Which solvable potential comes closest to an algebraic well in five dimensions?

In the continuum in five dimensions, H = −∇² + V(r) (ħ = 1, mass ½), with V(r) = −50/(1 + r⁴). With n radial nodes, bound the levels (n = 0, ℓ = 0), (n = 0, ℓ = 1) and (n = 1, ℓ = 1) by pointwise comparison with solvable potentials. Errors, in brackets, are relative to the binding energy.

Bounds are rounded outwards (lower ones down, upper ones up); bounds on U − W may have an extra margin. Errors and the gap come from the printed numbers.

Let U be V plus the centrifugal term. If U − W ≥ c everywhere, min–max puts each level above c plus W's level, and U − W ≤ c puts it below. Each c is proved in interval arithmetic, for rounded parameters. Only some of the forms tried are listed. On each side the last is the best, leaving aside any that barely improves on a simpler one. Errors are measured from the middle of the node count's interval.

For n = 0, ℓ = 0, U = −50/(1 + r⁴) + 2/r², and a validated node count gives −27.279 < E < −27.278.
- The Coulomb form, W = s(s − 1)/r² − b/r, has the level −b²/(2n + 2s)². With s = 2 and b = 13: W = 2/r² − 13/r and U − W ≥ −22.61, tightest at r ≈ 0.61. Adding −(13/4)² ≈ −10.56 gives E ≥ −33.2 (22%).
- The Morse form, W = α²b²(e^(−2α(r − s)) − 2e^(−α(r − s))), has the level −α²(b − n − ½)² if b > n + ½, on the whole line, which only lowers it. With α = 2, s = 0.522 and b = 3.15: W = 39.69[e^(−4(r − 0.522)) − 2e^(−2(r − 0.522))] and U − W ≥ −0.11, tightest at r ≈ 0.31, 0.71 and ∞. Adding −(2·2.65)² ≈ −28.090 gives E ≥ −28.20 (3.4%).
- From below, the search found no gain from moving s away from 2 in the Coulomb form.
- The oscillator form, W = s(s − 1)/r² + b²r², has the level b(4n + 2s + 1). With s = 2 and b = 5: W = 2/r² + 25r² and U − W ≤ −49.99, tightest at r ≈ 0 and 1.0. Adding 5·5 ≈ 25.00 gives E ≤ −24.9 (8.7%).
- Pseudoharmonic, with s = 2.14 and b = 5.66: W = 2.4396/r² + 32.0356r² and U − W ≤ −56.605, tightest at r ≈ 0.40 and 0.85. Adding 5.66·5.28 ≈ 29.885 gives E ≤ −26.72 (2.0%).
The gap is 5.4%. This is how far the two best curves lie from U:
r | 0.27 | 0.44 | 0.65 | 0.88 | 1.2
probability inside r | 2% | 15% | 51% | 85% | 99%
Morse, below | 0.45 | 0.68 | 0.08 | 0.75 | 3.05
pseudoharmonic, above | 1.50 | 0.06 | 0.40 | 0.03 | 6.10

For n = 0, ℓ = 1, U = −50/(1 + r⁴) + 6/r², and a validated node count gives −16.976 < E < −16.975.
- Coulomb, with s = 3 and b = 24.6: W = 6/r² − 24.6/r and U − W ≥ −5.25, tightest at r ≈ 0.72. Adding −(24.6/6)² ≈ −16.81 gives E ≥ −22.1 (30%).
- Morse, with α = 2.3, s = 0.65 and b = 2.32: W = 28.472896[e^(−4.6(r − 0.65)) − 2e^(−2.3(r − 0.65))] and U − W ≥ −0.06, tightest at r ≈ 0.37, 0.78 and ∞. Adding −(2.3·1.82)² ≈ −17.523 gives E ≥ −17.59 (3.6%).
- Pseudoharmonic, with s = 3.08 and b = 5.63: W = 6.4064/r² + 31.6969r² and U − W ≤ −56.312, tightest at r ≈ 0.39 and 0.86. Adding 5.63·7.16 ≈ 40.311 gives E ≤ −16.00 (5.7%).
- The Pöschl–Teller form, W = α²s(s − 1)/sinh²(αr) − α²b(b + 1) sech²(αr), has the level −α²(b − s − 2n)² if b > s + 2n. With α = 0.86, s = 3.39 and b = 10.4: W = 5.99231316/sinh²(0.86r) − 87.686976 sech²(0.86r) and U − W ≤ 19.82, tightest at r ≈ 0.54 and 0.99. Adding −(0.86·7.01)² ≈ −36.344 gives E ≤ −16.52 (2.7%).

For n = 1, ℓ = 1, U = −50/(1 + r⁴) + 6/r², and a validated node count gives −2.160 < E < −2.159.
- Morse, with α = 2.5, s = 0.624 and b = 2.2: W = 30.25[e^(−5(r − 0.624)) − 2e^(−2.5(r − 0.624))] and U − W ≥ −0.064, tightest at r ≈ 0.93 and ∞. Adding −(2.5·0.7)² ≈ −3.063 gives E ≥ −3.13 (45%).
- Pöschl–Teller, with α = 1.2, s = 3.55 and b = 6.93: W = 13.0356/sinh²(1.2r) − 79.135056 sech²(1.2r) and U − W ≤ 1.109, tightest at r ≈ 0.49 and 1.5. Adding −(1.2·1.38)² ≈ −2.742 gives E ≤ −1.63 (25%).

By these comparisons, the step from (n = 0, ℓ = 0) up to (n = 0, ℓ = 1) is between 9.1 and 11.7.